Density-matrix bounds for H₂AlSH as the orbital space grows

The model geometry is Cs, with these bond lengths in Å: Al–S 2.22; Al–H1, Al–H2 1.59; S–H3 1.35. Angles: H1–Al–S 120°, H3–S–Al 93°. Dihedral: H1–Al–S–H3 90°. H(M) is the Coulomb Hamiltonian of 10 electrons in the 5 highest filled orbitals of restricted Hartree–Fock/def2-SVP and the first M − 5 of their MP2 natural virtual orbitals, with 11 inner orbitals (9 a′, 2 a″) kept full. This finite model is defined by its integrals in double precision, and its lower bounds say nothing about the continuum.

Orbitals (Cs labels; main atomic weights; outer means beyond the valence shells):
1 (a′): σ(Al–S, Al–H, S–H); Al 3s 34%, H1/H2 1s 27%, S 3p 27%
2 (a′): σ(S–H3); S 3p 41%, H3 1s 18%, H1/H2 1s 15%
3 (a″): σ(Al–H); H1/H2 1s 52%, Al 3p 39%
4 (a′): σ(Al–S); S 3p 67%, Al 3p 15%
5 (a″): on S; S 3p 87%, H1/H2 1s 12%
6 (a′): σ*(Al–S, S–H3); S 3p 32%, H3 1s 24%, Al 3s 14%, non-valence 18%
7 (a′), 8 (a″): partly outer
9 (a′): outer S d
10 (a′): partly outer
11 (a″): outer S d

E(M) is its lowest singlet eigenvalue, in millihartree (mEh) from the Hartree–Fock determinant Φ, at −641.0139 hartree. How tight are the lower bounds at M = 6, 7, 8, 9, 10 and 11, and does a bound for one space hold in the next?

Energy bounds are rounded outwards (lower ones down, upper ones up), and the tabulated MP2, CCSD and CCSD(T) energies towards E. The gaps and percentages that follow come from the printed numbers, and are rounded up where marked ≤.

⟨H⟩ is linear in the one- and two-electron density matrices (the moments), so its minimum under conditions that every state obeys is a lower bound, here certified in interval arithmetic. The minimizing moments are called the optimum. With annihilators a, occupations n = a†a and their total N, ⟨B†B⟩ ≥ 0 for any linear combination B of monomials aa (D), a†a† (Q) or a†a (G). For aaa (T1) or a†aa (T2), the three-electron terms cancel in ⟨B†B + BB†⟩ ≥ 0. The moments are spin-invariant, and obey the sum rules ⟨X(N − 10)⟩ = ⟨XS_z⟩ = 0 for X = 1 or a†a.

The MP2 occupations of orbitals 6 to 11 are 0.022, 0.016, 0.016, 0.013, 0.011, 0.010. Full CI gives the trial states Ψ, which are numerically exact.
M | determinants | totally symmetric singlet functions | distinct moments | E ≤
6 | C(6,5)² = 36 | 13 | 204 | −10.4410
7 | C(7,5)² = 441 | 106 | 365 | −22.7614
8 | C(8,5)² = 3,136 | 606 | 583 | −39.3239
9 | C(9,5)² = 15,876 | 2,688 | 918 | −56.0900
10 | C(10,5)² = 63,504 | 9,800 | 1,391 | −70.23
11 | C(11,5)² = 213,444 | 30,632 | 1,969 | −88.69

Lower bounds, each with its gap over the correlation energy −E(M) and its seconds (– was not run):
M | DQ | DQG | DQG+T1 | DQG+T1+T2
6 | −10.4411 (≤ 0.00096%, 0.02) | −10.4411 (≤ 0.00096%, 0.04) | −10.4411 (≤ 0.00096%, 0.08) | −10.4411 (≤ 0.00096%, 0.3)
7 | −42.32 (86%, 0.05) | −23.495 (3.2%, 0.1) | −23.051 (1.3%, 0.2) | −22.7631 (0.0075%, 1.5)
8 | −143.6 (265%, 0.1) | −45.34 (15%, 0.2) | −40.757 (3.6%, 0.5) | −39.3837 (0.15%, 4.0)
9 | −286 (410%, 0.3) | −68.33 (22%, 0.4) | −59.35 (5.8%, 1.4) | −56.2537 (0.29%, 12)
10 | −390 (455%, 0.8) | −87.04 (24%, 1.2) | −75.65 (7.7%, 3.0) | –
11 | −552 (522%, 2.3) | −107.26 (21%, 2.8) | −97.26 (9.7%, 7.8) | –
At M = 6 there are only two holes, for which Q is exact.

At M = 7 (moments are uncertified), the DQG optimum violates T1, for example on orbitals 4 [σ(Al–S)], 5 [on S], 6 [σ*(Al–S, S–H3)] and 7 [partly outer]. Take B₁ = a₅↑a₄↓a₄↑, B₂ = a₆↓a₆↑a₅↑, B₃ = a₇↑a₆↓a₅↑ and B₄ = a₇↓a₆↑a₅↑ (braces are anticommutators).
rounded mean of | Ψ | DQG
{B₁†, B₁} = n₄↑n₄↓n₅↑ + (1−n₄↑)(1−n₄↓)(1−n₅↑) = 1 − n₄↑ − n₄↓ − n₅↑ + n₄↑n₄↓ + n₄↑n₅↑ + n₄↓n₅↑ | 0.98997 | 0.99236
{B₂†, B₂} = n₅↑n₆↑n₆↓ + (1−n₅↑)(1−n₆↑)(1−n₆↓) | 0.01219 | 0.01031
{B₃†, B₃} = n₅↑n₆↓n₇↑ + (1−n₅↑)(1−n₆↓)(1−n₇↑) | 0.00252 | 0.00103
{B₄†, B₄} = n₅↑n₆↑n₇↓ + (1−n₅↑)(1−n₆↑)(1−n₇↓) | 0.00251 | 0.00102
{B₁†, B₂} = [n₅↑ + (1−n₅↑)]a†₄↑a†₄↓a₆↓a₆↑ = a†₄↑a†₄↓a₆↓a₆↑ | −0.05863 | −0.06042
{B₁†, B₃} = [n₅↑ + (1−n₅↑)]a†₄↑a†₄↓a₇↑a₆↓ = a†₄↑a†₄↓a₇↑a₆↓ | 0.02178 | 0.02071
{B₁†, B₄} = [n₅↑ + (1−n₅↑)]a†₄↑a†₄↓a₇↓a₆↑ = a†₄↑a†₄↓a₇↓a₆↑ | −0.02178 | −0.02071
{B₂†, B₃} = −[n₅↑n₆↓ − (1−n₅↑)(1−n₆↓)]a†₆↑a₇↑ = (1 − n₅↑ − n₆↓)a†₆↑a₇↑ | 0.00068 | 0.00097
{B₂†, B₄} = [n₅↑n₆↑ − (1−n₅↑)(1−n₆↑)]a†₆↓a₇↓ = −(1 − n₅↑ − n₆↑)a†₆↓a₇↓ | −0.00068 | −0.00098
{B₃†, B₄} = [n₅↑ + (1−n₅↑)]a†₆↓a†₇↑a₇↓a₆↑ = a†₆↓a†₇↑a₇↓a₆↑ | −0.00237 | −0.00054
For B = B₁ + 6B₂ − 10B₃ + 10B₄, the last column gives ⟨B†B + BB†⟩ = 0.99236 + 36×0.01031 + 100×0.00103 + 100×0.00102 − 12×0.06042 − 20×0.02071 − 20×0.02071 − 120×0.00097 − 120×0.00098 + 200×0.00054 = −0.11092, against 0.66785 in Ψ. Alone, this 4×4 block gives E ≥ −23.481, closing 1.9% of the gap.

At M = 7, the DQG optimum violates T2, for example on orbitals 4 [σ(Al–S)], 6 [σ*(Al–S, S–H3)] and 7 [partly outer]. Take B₁ = a†₇↓a₆↑a₄↑ and B₂ = a†₇↓a₇↑a₄↑.
rounded mean of | Ψ | DQG
{B₁†, B₁} = n₄↑n₆↑(1−n₇↓) + (1−n₄↑)(1−n₆↑)n₇↓ = n₇↓ + n₄↑n₆↑ − n₄↑n₇↓ − n₆↑n₇↓ | 0.0061 | 0.0070
{B₂†, B₂} = n₄↑n₇↑(1−n₇↓) + (1−n₄↑)(1−n₇↑)n₇↓ | 0.0023 | 0.0003
{B₁†, B₂} = [n₄↑(1−n₇↓) − (1−n₄↑)n₇↓]a†₆↑a₇↑ = (n₄↑ − n₇↓)a†₆↑a₇↑ | −0.0028 | −0.0027
In the last column the cross term's size exceeds the Cauchy–Schwarz limit √(0.0070×0.0003) = 0.0014. For B = B₁ + 2B₂, ⟨B†B + BB†⟩ = 0.0070 + 4×0.0003 − 4×0.0027 = −0.0026, against 0.0041 in Ψ. Alone, this 2×2 block gives E ≥ −23.434, closing 8.3% of the gap.

At M = 8, the DQG optimum violates T1, for example on orbitals 5 [on S] and 7, 8 [partly outer]. For B = a₈↑a₇↑a₅↑, {B†, B} = n₅↑n₇↑n₈↑ + (1−n₅↑)(1−n₇↑)(1−n₈↑) = 1 − n₅↑ − n₇↑ − n₈↑ + n₅↑n₇↑ + n₅↑n₈↑ + n₇↑n₈↑ has the mean 0.0004 in Ψ, but −0.0016 in that optimum. Alone, this inequality gives E ≥ −45.14, closing 3.3% of the gap.

At M = 8, the DQG optimum violates T2, for example on orbitals 4 [σ(Al–S)], 5 [on S] and 7, 8 [partly outer]. Take B₁ = a†₇↓a₈↑a₇↑ and B₂ = a†₄↓a₇↑a₅↑.
rounded mean of | Ψ | DQG
{B₁†, B₁} = n₇↑(1−n₇↓)n₈↑ + (1−n₇↑)n₇↓(1−n₈↑) = n₇↓ − n₇↑n₇↓ + n₇↑n₈↑ − n₇↓n₈↑ | 0.0047 | 0.0039
{B₂†, B₂} = (1−n₄↓)n₅↑n₇↑ + n₄↓(1−n₅↑)(1−n₇↑) | 0.0038 | 0.0007
{B₁†, B₂} = −[n₇↑ + (1−n₇↑)]a†₄↓a†₈↑a₇↓a₅↑ = −a†₄↓a†₈↑a₇↓a₅↑ | 0.0026 | 0.0033
In the last column the cross term's size exceeds the Cauchy–Schwarz limit √(0.0039×0.0007) = 0.0017. For B = B₁ − B₂, ⟨B†B + BB†⟩ = 0.0039 + 0.0007 − 2×0.0033 = −0.0020, against 0.0033 in Ψ. Alone, this 2×2 block gives E ≥ −45.16, closing 3.0% of the gap.

The best bounds enclose the fall in E at each step. The last two columns name the first trial state that lies below the smaller space's lower bound.
step | at least | at most | undercuts DQG | undercuts DQ
6 → 7 | −10.4411 − (−22.7614) = 12.3203 | −10.4410 − (−22.7631) = 12.3221 | M = 7 | M = 7
7 → 8 | −22.7631 − (−39.3239) = 16.5608 | −22.7614 − (−39.3837) = 16.6223 | M = 8 | M = 9
8 → 9 | −39.3837 − (−56.0900) = 16.7063 | −39.3239 − (−56.2537) = 16.9298 | M = 9 | none here
9 → 10 | −56.2537 − (−70.23) = 13.9763 | −56.0900 − (−75.65) = 19.56 | M = 10 | none here
10 → 11 | −75.65 − (−88.69) = 13.04 | −70.23 − (−97.26) = 27.03 | M = 11 | none here
So a bound does not carry over: the best one for M = 6, 7, 8, 9 or 10 is provably false in the next space.

Floating-point approximations, and the side of E(M) on which the bounds put them:
M | MP2 | CCSD | CCSD(T)
6 | −7.0 above | −10.4410 undecided | −10.4410 undecided
7 | −15.5 above | −22.7431 above | −22.7544 above
8 | −29.8 above | −39.213 above | −39.282 above
9 | −45.7 above | −55.86 above | −55.990 above
10 | −56.6 above | −69.91 above | −70.10 above
11 | −75.2 above | −88.21 above | −88.48 above
With all 35 virtual orbitals, MP2 gives −159.0.